Electron capture from hydrogen (n = 3) into F⁸⁺ (n = 17)

An electron in ℝ³ has H = −½Δ − 9/r_A − 1/r_B in atomic units, with A and B fixed R apart. In ξ = (r_A+r_B)/R and η = (r_B−r_A)/R, the level 19xσ of FH⁹⁺ has axial angular momentum m = 0, no node in ξ and 18 nodes in η, and 20yσ has one more in η (the names are those of the united atom). How close do their energies E come for 85 ≤ R ≤ 105?

Bounds are rounded outwards (lower ones down, upper ones up). Percentages and the tables' bounds on the gap come from the printed numbers.

A's n = 17 parabolic state with n₁ = 0, n₂ = 16 has E ≈ −0.1401 − 1/R − 136/(3R²) − 2226/R³, and B's n = 3 state with n₂ = 2 has E ≈ −1/18 − 9/R − 81/R² − 648/R³. To order 1/R these uncertified curves meet at 8/(220/2601) = 94.6, and with all their terms at 96.9. Their combinations have 16 + 2 = 18 or 19 nodes in η.

With E = −2p²/R², 2r_Ar_B(H−E) is the sum of X = −∂(ξ²−1)∂ + p²(ξ²−1) − 10Rξ on ξ > 1 and Y = −∂(1−η²)∂ + p²(1−η²) − 8Rη on |η| < 1. Both levels use X's lowest eigenvalue α, with Y's 19th or 20th β. Those never coincide, so 19xσ and 20yσ can't cross. As α + β grows with p and vanishes at a level, the level is above a trial energy exactly when α + β > 0 there. On Laguerre and Legendre series, X and Y are diagonal plus a sum of squares. Dropping the squares beyond a cut gives exact floors under α and β, and zeroing the coefficients beyond it gives ceilings.
At R = 95.5 and p = 27.1, 19xσ has α ≤ −921 and β ≤ 916, so α + β ≤ −5, and 20yσ has α ≥ −921.2 and β ≥ 922.4, so α + β ≥ 1.2. In Y, 734.4(1−η²) − 764.0η crests at η = −0.52 with the value 933.1, 17.7 above 19xσ's β ≈ 915.4, so the electron has to tunnel from B to A.

At 95.5, cuts at N Laguerre and L Legendre terms give:
N | L | 19xσ | 20yσ | apart by at least | time
3 | 33 | [−0.374, −0.156] | [−0.311, −0.145] | overlap | 30 ms
4 | 36 | [−0.245, −0.161] | [−0.223, −0.152] | overlap | 40 ms
4 | 39 | [−0.199, −0.161] | [−0.179, −0.157] | overlap | 40 ms
4 | 42 | [−0.1644, −0.1623] | [−0.1610, −0.1600] | 0.0013 | 40 ms
4 | 46 | [−0.16282, −0.16276] | [−0.16047, −0.16041] | 0.00229 | 40 ms
5 | 50 | [−0.16278, −0.16277] | [−0.16042, −0.16041] | 0.00235 | 40 ms

From 85 to 105 the two trade places. The last column has each one's probability (uncertified) of being on B's side of the crest in Y's potential.
R | 19xσ | 20yσ | gap ≤ | on B
85 | [−0.1763, −0.1762] | [−0.1669, −0.1668] | 0.0095 | 0.74, 0.23
87 | [−0.1735, −0.1734] | [−0.1659, −0.1658] | 0.0077 | 0.76, 0.23
93 | [−0.1655, −0.1654] | [−0.1624, −0.1623] | 0.0032 | 0.58, 0.38
95.5 | [−0.162771, −0.162770] | [−0.160419, −0.160418] | 0.00236 | 0.27, 0.67
98 | [−0.1610, −0.1609] | [−0.1580, −0.1579] | 0.0031 | 0.06, 0.89
105 | [−0.1580, −0.1579] | [−0.1504, −0.1503] | 0.0077 | <0.01, 0.95

A table says nothing between its rows, but the product RE falls as R grows, by the virial theorem. So on a stretch [x, y] the gap is at least (y × 20yσ's floor at y − x × 19xσ's ceiling at x)/y. For instance,
on [100.8, 105], (100.8×0.1596 − 105×0.1504)/105 ≥ 0.00281;
on [98.5, 100.8], (98.5×0.1607 − 100.8×0.1549)/100.8 ≥ 0.00213;
on [97.2, 98.5], (97.2×0.1614 − 98.5×0.1574)/98.5 ≥ 0.00186;
on [96.24, 97.2], (96.24×0.1621 − 97.2×0.1588)/97.2 ≥ 0.00169;
on [95.43, 96.24], (95.43×0.16283 − 96.24×0.15974)/96.24 ≥ 0.00171;
on [94.6, 95.43], (94.6×0.16362 − 95.43×0.16049)/95.43 ≥ 0.00170;
on [88.5, 91.9], (88.5×0.1713 − 91.9×0.1631)/91.9 ≥ 0.00186;
on [85, 88.5], (85×0.1762 − 88.5×0.165)/88.5 ≥ 0.00423.
10 stretches prove a gap of at least 0.00150, 24 stretches (1.4 s) prove 0.00220, and 45 stretches (2.7 s) prove 0.00231. So the least gap is in [0.00231, 0.00236], which fixes it to 2.2%; its top end is 4.2% of hydrogen's n = 3 binding energy.

The slopes of the two series differ by 8/R² + 71.3/R³ − 4735/R⁴ = 0.000902 at R = 95.5. With that, Landau–Zener theory (no bound) gives even odds of capture in one passage at the radial speed π(0.00236)²/(2 ln 2 × 0.000902) = 0.014.